A local average in the hard-core lattice gas on a two-dimensional net with coordination 4 and 6

The infinite net has sites A, B and C in each cell (x,y). The bonds are A–A(0,1), A–B(−1,−1), A–B(−1,1), A–C, A–C(0,−1), B–B(0,1), B–C, B–C(0,−1) and their translates, where a bare letter means cell 0. Each site holds n = 0 or 1 particles. The Boltzmann weight has a factor (1 − nᵢnⱼ) for each bond. Bound ⟨nᵢ⟩ on site B, averaged over the lattice's symmetries, in any periodic Gibbs state.

Bounds are rounded outwards (lower ones down, upper ones up), and the gaps between them come from the printed numbers.

Averaging over lattice symmetries keeps a state Gibbs. In a Gibbs state any finite set of free sites has Boltzmann probabilities given its boundary (the Dobrushin–Lanford–Ruelle equations), but the boundary's distribution is unknown. So any quantity's average lies between its least and greatest conditional mean, and terms that average to zero by symmetry may be added to it first. The tables give these conditional means, with one boundary state for each distinct row of means, and in each ⟨X⟩ is the wanted average. Boundary states that break an exclusion, or leave the free sites no allowed state, cannot occur and are left out.

Let site 0 = A be free, with the boundary 1 = A(0,1), 2 = A(0,−1), 3 = B(−1,−1), 4 = B(−1,1), 5 = C, 6 = C(0,−1). Take X = n₀ and Y = (n₁ + n₂)/2. By symmetry ⟨X⟩ = ⟨Y⟩.
boundary | odds 0:1 | X | Y | X − (X − Y) | X − (1/3)(X − Y)
000000 | 1:1 | 1/2 | 0 | 0 | 1/3
000001 | 1:0 | 0 | 0 | 0 | 0
010000 | 1:0 | 0 | 1/2 | 0.500 | 0.167
110000 | 1:0 | 0 | 1 | 1.000 | 1/3
X − (X − Y) is least at 000000 and 000001, so ⟨X⟩ ≥ 0. X − (1/3)(X − Y) is greatest at 000000 and 110000, so ⟨X⟩ ≤ 1/3.

Let sites 0 = C(0,−1), 1 = A and 2 = C be free, with the boundary 3 = A(0,−1), 4 = B(0,−1), 5 = B, 6 = A(0,1), 7 = B(−1,−1), 8 = B(−1,1), 9 = B(0,1). Take X = n₁, Y = (n₃ + n₄ + n₅ + n₆ + n₇ + n₈ + n₉)/7, V = (n₃ + n₆)/2 and W = (n₇ + n₈)/2. By symmetry ⟨X⟩ = ⟨Y⟩, ⟨X⟩ = ⟨V⟩ and ⟨X⟩ = ⟨W⟩.
boundary | odds 000:001:010:100:101 | X | Y | V | W | X − (2/9)(X − V) − (2/9)(X − W) | X − (1/3)(X − W)
0000000 | 1:1:1:1:1 | 1/5 | 0 | 0 | 0 | 1/9 | 0.133
0000001 | 1:0:1:1:0 | 1/3 | 1/7 | 0 | 0 | 0.185 | 0.222
0000010 | 1:1:0:1:1 | 0 | 1/7 | 0 | 1/2 | 1/9 | 0.167
0000011 | 1:0:0:1:0 | 0 | 2/7 | 0 | 1/2 | 1/9 | 0.167
0000110 | 1:1:0:1:1 | 0 | 2/7 | 0 | 1 | 0.222 | 1/3
0000111 | 1:0:0:1:0 | 0 | 3/7 | 0 | 1 | 0.222 | 1/3
0001000 | 1:0:0:1:0 | 0 | 1/7 | 1/2 | 0 | 1/9 | 0
0001001 | 1:0:0:1:0 | 0 | 2/7 | 1/2 | 0 | 1/9 | 0
0001010 | 1:0:0:1:0 | 0 | 2/7 | 1/2 | 1/2 | 0.222 | 0.167
0001011 | 1:0:0:1:0 | 0 | 3/7 | 1/2 | 1/2 | 0.222 | 0.167
0001110 | 1:0:0:1:0 | 0 | 3/7 | 1/2 | 1 | 0.333 | 1/3
0001111 | 1:0:0:1:0 | 0 | 4/7 | 1/2 | 1 | 0.333 | 1/3
0010000 | 1:0:1:0:0 | 1/2 | 1/7 | 0 | 0 | 0.278 | 1/3
0100001 | 1:0:1:0:0 | 1/2 | 2/7 | 0 | 0 | 0.278 | 1/3
0100011 | 1:0:0:0:0 | 0 | 3/7 | 0 | 1/2 | 1/9 | 0.167
0100111 | 1:0:0:0:0 | 0 | 4/7 | 0 | 1 | 0.222 | 1/3
0101001 | 1:0:0:0:0 | 0 | 3/7 | 1/2 | 0 | 1/9 | 0
0101011 | 1:0:0:0:0 | 0 | 4/7 | 1/2 | 1/2 | 0.222 | 0.167
0101111 | 1:0:0:0:0 | 0 | 5/7 | 1/2 | 1 | 0.333 | 1/3
1001000 | 1:0:0:0:0 | 0 | 2/7 | 1 | 0 | 0.222 | 0
1001001 | 1:0:0:0:0 | 0 | 3/7 | 1 | 0 | 0.222 | 0
1001010 | 1:0:0:0:0 | 0 | 3/7 | 1 | 1/2 | 0.333 | 0.167
1001011 | 1:0:0:0:0 | 0 | 4/7 | 1 | 1/2 | 0.333 | 0.167
1001110 | 1:0:0:0:0 | 0 | 4/7 | 1 | 1 | 0.444 | 1/3
1001111 | 1:0:0:0:0 | 0 | 5/7 | 1 | 1 | 0.444 | 1/3
1101001 | 1:0:0:0:0 | 0 | 4/7 | 1 | 0 | 0.222 | 0
1101011 | 1:0:0:0:0 | 0 | 5/7 | 1 | 1/2 | 0.333 | 0.167
1101111 | 1:0:0:0:0 | 0 | 6/7 | 1 | 1 | 0.444 | 1/3
X − (2/9)(X − V) − (2/9)(X − W) is least at 0000000, 0000010 and five other rows, so ⟨X⟩ ≥ 1/9. X − (1/3)(X − W) is greatest at 0000110, 0000111 and nine other rows, so ⟨X⟩ ≤ 1/3.

Using every such identity gives a linear program for the boundary states' probabilities. Each row below adds one set of free sites, which replaces any that it contains. Gaps are relative to |⟨nᵢ⟩|, which is 0.155 at the last row's midpoint.
region added | unknowns | ⟨nᵢ⟩ ≥ | ⟨nᵢ⟩ ≤ | gap | time
each single site | 25 | 0.000 | 0.334 | 215% | 0.01 s
C(0,−1), A | 64 | 0.111 | 0.251 | 90% | 0.02 s
A, A(0,1) | 130 | 0.124 | 0.185 | 39% | 0.04 s
B(−1,−1), A | 232 | 0.124 | 0.185 | 39% | 0.07 s
C(0,−1), A, C | 214 | 0.124 | 0.183 | 38% | 0.05 s
C(0,−1), A, B | 386 | 0.130 | 0.183 | 34% | 0.1 s
C(0,−1), A, B, C | 244 | 0.130 | 0.183 | 34% | 0.06 s
C(0,−1), A, C, A(0,1), C(0,1) | 278 | 0.138 | 0.171 | 21% | 0.09 s
C(−1,−1), B(−1,0), C(−1,0), A, B(−1,1), A(0,1) | 644 | 0.140 | 0.169 | 19% | 0.8 s
C(−1,−1), B(−1,0), C(−1,0), A, B(−1,1), C(−1,1), A(0,1) | 376 | 0.140 | 0.169 | 19% | 0.2 s

In row 9, the range is [0.000, 0.501] from one region and its own symmetries alone, [0.123, 0.210] with identities between single sites and [0.138, 0.173] with some of those between pairs. With an added weight w^(nᵢ) for each site, row 9 gives [0.135, 0.158] at w = 4/5, [0.137, 0.163] at w = 7/8, [0.143, 0.175] at w = 8/7 and [0.144, 0.179] at w = 5/4.